Enclosing the natural occupation numbers of NH₂CHCHCHNH

C₃H₆N₂ is the planar all-trans zigzag NH₂–CH–CH–CH–NH, numbered 1 to 5 in that order. Its chain bonds lie in the yz plane at ±30° to +y, with the even atoms towards +z, and all its angles are 120°, with the zigzag continued by the H on N5. It has N1–C2 = 1.37, C2–C3 = 1.36, C3–C4 = 1.45, C4–N5 = 1.28, N–H = 1.01 and C–H = 1.09 Å. Ĥ is the Coulomb Hamiltonian of 6 π electrons (32 more are frozen) in 5 orbitals: π₁² π₂² π₃² of Hartree–Fock (RHF) in cc-pVDZ, and the 2 virtual π combinations closest to the STO-3G space. Its rounded integrals define a finite-basis problem, not the continuum one. Energies are in mEh, with totals counted from E(RHF) = −225.969 Eh. The Fock levels are π₁ −514 (51% on N1), π₂ −437, π₃ −289 (39% on C3), π₄ 228 (36% on C2) and π₅ 394 (32% each on C3 and C4). Percentages are uncertified weights of orbitals on atoms and, below, of vectors in excitations i → a of the RHF determinant (only the largest are listed).

ψ is the lowest of 50 ¹A′ states (in Cs), and n₁ ≥ … ≥ n₅ are the eigenvalues of its spin-summed one-electron density matrix. Given sharp floors L under its energy and β under the next level, bound them from the energies E and occupations of trial states φ: the normalized Møller–Plesset wavefunctions through a given order. Bounds are rounded outwards. Widths are taken from the printed bounds; other table entries, intermediate steps and diagnostics use unrounded values.

As an exception, sums of occupations come from their rounded bounds. The margin (±) from Weyl's inequality is rounded up.

The second ¹A′ level (83% π₃ → π₄), rounded down, is β = 284. A verified Cholesky factorization of Ĥ − β plus a rank-one term proves that only ψ lies below it (this step needs the whole matrix, and is not timed below). A converged Temple bound gives L ≈ −48.9684. By Eckart, the angle between φ and ψ has sin²θ ≤ (E − L)/(β − L). Half of any orbital's occupation is a probability, sin²α, and no measurement separates two states by more than their angle, so α moves by at most θ. By min–max this holds for each n_k.

Order 2 lies 2.4789 above L, so θ ≤ arcsin √(2.4789/332.968) ≈ 0.08640. Its n₄ = 0.0515 has α = 0.1611, so ψ's lies between 2 sin²(0.1611 − θ) and 2 sin²(0.1611 + θ), in [0.011, 0.121]. Its n₃ = 1.9508 has α = 1.4133, so ψ's lies between 2 sin²(1.4133 − θ) and 2 sin²(1.4133 + θ), in [1.883, 1.990]. Weyl's inequality with the trace distance gives only n₄ = 0.0515 ± 0.173, which does not even prove it positive. The last column divides by the uncertified true n₄ = 0.0818.
φ | dimension | ms to find φ | E − L | θ ≤ | true θ (uncertified) | n₃ of φ | of ψ | n₄ of φ | of ψ | width/n₄
RHF | 1 | <0.1 | 49.0 | 0.394 | 0.26 | 2 | [1.705, 2] | 0 | [0, 0.295] | 3.6
order 1 | 28 | 0.2 | 10.1 | 0.175 | 0.13 | 1.9760 | [1.842, 2] | 0.0258 | [0, 0.162] | 2.0
order 2 | 50 | 0.3 | 2.48 | 0.0864 | 0.066 | 1.9508 | [1.883, 1.990] | 0.0515 | [0.011, 0.121] | 1.3
order 3 | 50 | 0.4 | 0.638 | 0.0438 | 0.034 | 1.9358 | [1.901, 1.964] | 0.0665 | [0.038, 0.102] | 0.78
order 4 | 50 | 0.5 | 0.162 | 0.0221 | 0.017 | 1.9278 | [1.910, 1.944] | 0.0744 | [0.058, 0.092] | 0.42
order 6 | 50 | 0.6 | 0.00974 | 0.00541 | 0.0040 | 1.9219 | [1.9176, 1.9261] | 0.0803 | [0.0761, 0.0847] | 0.11
order 8 | 50 | 0.7 | 0.000628 | 0.00138 | 0.0011 | 1.9207 | [1.9195, 1.9218] | 0.0816 | [0.0804, 0.0827] | 0.028

With order 8's θ ≤ 0.00138:
occupation | φ's natural orbital | in φ | α | in ψ
n₁ | 68% π₁ | 1.9977 | 1.5367 | [1.99748, 1.99786]
n₂ | 46% π₂ | 1.9540 | 1.4185 | [1.9531, 1.9549]
n₃ | 65% π₃ | 1.9207 | 1.3703 | [1.9195, 1.9218]
n₄ | 98% π₄ | 0.0816 | 0.2034 | [0.0804, 0.0827]
n₅ | 98% π₅ | 0.0461 | 0.1524 | [0.0452, 0.0470]

The weak occupations, from n₄ on, add up to [0.1256, 0.1297], while 6 less the others gives [0.1254, 0.1300]. Between 0.02 and 1.98, a common rule for choosing active orbitals, lie n₂ to n₅, and provably no others. Lowering L by 0.1 would widen n₄ to [0.068, 0.096], by 1 to [0.043, 0.131] and by 10 to [0.002, 0.269].

Varying C4–N5, with new orbitals, order 8 gives:
C4–N5 | E − L | β − L | θ ≤ | n₃ of φ | of ψ | n₄ of φ | of ψ
1.10 Å | 0.000180 | 362 | 0.000705 | 1.9400 (π₃) | [1.93951, 1.94049] | 0.0624 (π₄) | [0.06186, 0.06285]
1.28 Å | 0.000628 | 333 | 0.00138 | 1.9207 (π₃) | [1.9195, 1.9218] | 0.0816 (π₄) | [0.0804, 0.0827]
1.40 Å | 0.00128 | 302 | 0.00206 | 1.8964 (π₃) | [1.8945, 1.8982] | 0.1058 (π₄) | [0.1039, 0.1077]
1.50 Å | 0.00214 | 274 | 0.00280 | 1.8732 (π₃) | [1.8705, 1.8760] | 0.1291 (π₄) | [0.1263, 0.1319]

So n₄ rises at each step from 1.10 Å to 1.50 Å.